A spin-3 Bose gas with collision energies 1, 0, 9, 8: bounds for all particle numbers

N bosons of spin f = 3 share one spatial mode, so each has 7 states. With n_F the number of pairs of total spin F = 0, 2, 4, 6,
H = n₀ + 9 n₄ + 8 n₆.
Bound the ground-state energy E_N for every N, and the energy per pair e = lim 2E_N/N².

Bounds are rounded outwards (lower ones down, upper ones up). Gaps and percentages come from the printed numbers.

The energy per pair is linear in the fractions x_F of pairs with each F, and any condensate bounds it from above. In one Zeeman state the x_F are squared Clebsch–Gordan coefficients, and the energies are about 8 for |3⟩, 8.455 for |2⟩, 5.974 for |1⟩ and 5.710 for |0⟩. The lowest has x = (1/7, 4/21, 18/77, 100/231). Among all superpositions of two Zeeman states, the following have the two lowest interior minima. The state √p |3⟩ + √(1 − p) |−3⟩ has 8 p² + 8 (1 − p)² + (626/231) p(1 − p), which is 2161/462 ≤ 4.678 at p = 1/2. The state √p |1⟩ + √(1 − p) |−1⟩ has (460/77) p² + (460/77) (1 − p)² + (662/77) p(1 − p), which is 113/22 ≤ 5.137 at p = 1/2. A search over all 7 amplitudes finds nothing below the best of these, so e ≤ 4.678, with x ≈ (0.143, 0.298, 0.058, 0.501).

For k = 1, …, 6, the rank-k multipole's square, N + 2 Σ R_k(F) n_F with the 6j symbol R_k(F) = 7{3 3 F; 3 3 k}, isn't negative. So G_k = Σ R_k(F) x_F ≥ −1/(N − 1), which tends to 0. Minimizing over the x_F under such conditions bounds e from below. Start from e ≥ 0 at x₂ = 1, and each time impose the violated one that gains most.
1. G₁ = (−12 x₀ − 9 x₂ − 2 x₄ + 9 x₆)/12 is −0.75 there. Imposing G₁ ≥ 0 gives e ≥ 4.000, at x₂ = 1/2 and x₆ = 1/2. In its place, G₄ (which was −0.50) would give 0.333.
2. G₄ = (198 x₀ − 99 x₂ + 97 x₄ + 9 x₆)/198 is −5/22 there. Imposing G₄ ≥ 0 gives e ≥ 4.333, at x₀ = 1/7, x₂ = 1/3 and x₆ = 11/21.
All 6 now hold. As Σ x_F = 1,
x₀ + 9 x₄ + 8 x₆ = 13/3 + (24/5) G₁ + (22/15) G₄ + (641/135) x₄,
so for every N, (13/3) N(N − 1) − (94/15) N ≤ 2E_N ≤ (2161/462) N(N − 1).

Unrounded, the best condensate has G₁ = 0, G₂ ≈ 0.42, G₃ = 0, G₄ ≈ 0.045, G₅ = 0, G₆ ≈ 0.27. With its energy rounded up to 4.678, the excess of 0.345 over 4.333 comes from the certificate's terms (multiplier times value in the unrounded state), led by (641/135)·0.0584 for x₄ (80%) and (22/15)·0.0455 for G₄ (19%). The other 1% is rounding.

Any q of the bosons have at least the q-particle ground energy, so that energy per pair also bounds e. It can be taken for the plain H, or after subtracting the best multiples of the G_k.
q | levels | e ≥, plain | e ≥, with G_k | gap | time
2 | 4 | 0.000 | 4.333 | 18% | <1 ms
3 | 8 | 2.921 | 4.416 | 13% | 70 ms
4 | 18 | 2.921 | 4.464 | 11% | 0.2 s
6 | 58 | 3.565 | 4.521 | 8.0% | 0.2 s
8 | 151 | 3.876 | 4.568 | 5.6% | 0.3 s
12 | 676 | 4.161 | 4.600 | 4.0% | 1 s
Gaps are shares of 93/14 − 4.678, the gain over the mean pair energy. So 4.600 ≤ e ≤ 4.678, with the lower bound from the row q = 12, whose own certificate isn't printed. With the energy capped at that upper bound, the linear program proves that the optimal condensate has 0.107 ≤ x₀ and a spin per boson, √(12 G₁), of at most 0.93.

At finite N, the bounds on E_N are:
N | ≥ (same certificate) | ≥ (linear program at this N) | ≤ (diagonalization) | ≤ (condensate)
8 | 96.2 | 96.2 | 108.6 | 131.0
9 | 127.8 | 127.8 | 145.7 | 168.4
12 | 248.4 | 248.4 | 274.7 | 308.8
16 | 469.8 | 469.8 | 515.7 | 561.3
24 | 1120.8 | 1120.8 | 1222.2 | 1291.0